Barta's bound for the XXZ model on an 11-site fragment of the face-centred cubic lattice

For 11 spins 1/2, H = Σ (−SᵢˣSⱼˣ − SᵢʸSⱼʸ + 2 SᵢᶻSⱼᶻ) over 16 bonds: 1–2, 1–3, 2–3, 2–5, 3–4, 3–5, 3–6, 4–6, 6–8, 6–9, 7–9, 7–10, 8–9, 9–10, 9–11, 10–11. Bound the lowest energy E with total Sᶻ = 1/2, and the step from E to the lowest energy with Sᶻ = 3/2.

Bounds are rounded outwards (lower ones down, upper ones up) unless marked “about”, and the stars' minima are rounded down. Errors and the step's range come from the printed bounds.

Every exchange element is −1/2, though the graph has odd loops, so E ≥ min Hψ/ψ for any ψ > 0 on the 462 configurations with 5 spins down. If a counts antiparallel bonds, ψ = 1 has Hψ/ψ = 8 − 1.5a. As a is at most 12 and averages 16×2×5×6/(11×10) = 96/11, −10 ≤ E ≤ −5.090.

Take ψ = tᵃ with t = 1.56. Exchanging an antiparallel bond's spins adds −½t^(the change in a) to the diagonal energy. The worst configuration at each a:
a | configurations | down spins of the worst | Hψ/ψ
12 | 8 | {2,3,6,9,10} | −4 − ½(2 + 10t⁻¹) ≥ −8.206
11 | 50 | {2,3,6,7,9} | −3 − ½(2t + 3 + 6t⁻¹) ≥ −7.984
10 | 113 | {1,3,6,7,9} | −2 − ½(4t + 4 + 2t⁻¹) ≥ −7.762
9 | 112 | {2,3,4,7,10} | −1 − ½(t³ + 2t² + 2t + 4t⁻¹) ≥ −8.174
8 | 80 | {2,6,7,8,9} | −½(2t³ + 2t² + t + 1 + 2t⁻¹) ≥ −8.152
7 | 54 | {1,3,4,6,7} | 1 − ½(2t³ + 2t² + 3t) ≥ −7.571
6 | 23 | {2,3,4,6,8} | 2 − ½(t⁵ + t³ + 2t + 2t⁻¹) ≥ −6.719
5 | 8 | {1,3,4,6,8} | 3 − ½(t⁵ + 2t³ + t² + t) ≥ −7.413
4 | 12 | {1,2,3,5,7} | 4 − ½(t⁵ + 2t³ + t) ≥ −5.196
2 | 2 | {1…5} | 6 − ½(t⁵ + t²) ≥ 0.163
So E ≥ −8.206. Raising t worsens the row a = 9, and lowering it a = 12. Numerically, those values of a hold 5.6% and 28% of the true state's weight.

For comparison, a star of d bonds with Sᶻ = m has its lowest level at −Δ/4 − ½√((d+1)²/4 + (Δ² − 1)m²) if |m| ≤ (d − 1)/2, where Δ = 2 is the zz coupling. Its polarized states, at Δd/4, lie higher. H is half the sum of the stars of 2, 3, 4 and 5 bonds around every site, with the minima −0.5 − ½√(1.5² + 3×0.5²), −0.5 − ½√(2² + 3×1²), −0.5 − ½√(2.5² + 3×1.5²) and −0.5 − ½√(3² + 3×2²), so E ≥ ½(−6×1.367 − 2×1.823 − 2.303 − 2×2.792) = −9.8675.

The eigenvector certifies −7.22943 ≤ E ≤ −7.22942. Barta's and Rayleigh's bounds, each optimized, with parameters counted after symmetry and errors relative to that upper end:
  tᵃ (1 parameter): −8.199 (13%) and −6.962 (3.7%)
  a factor per bond and site (10 parameters): −7.527 (4.1%) and −7.077 (2.1%)
  + pairs at distance 2 (17 parameters): −7.412 (2.5%) and −7.2273 (0.029%)
  + all pairs (20 parameters): −7.391 (2.2%) and −7.2275 (0.027%)
Rayleigh's best t is about 1.886, and at its unrounded value Barta's bound is about −18.3.

With 4 spins down, such functions give [−6.487, −6.376]. So by them alone the step lies between −6.487 + 7.2275 = 0.7405 and −6.376 + 7.391 = 1.015. That sector's eigenvector certifies [−6.38045, −6.38044], and the two eigenvectors narrow the difference to [0.84897, 0.84899].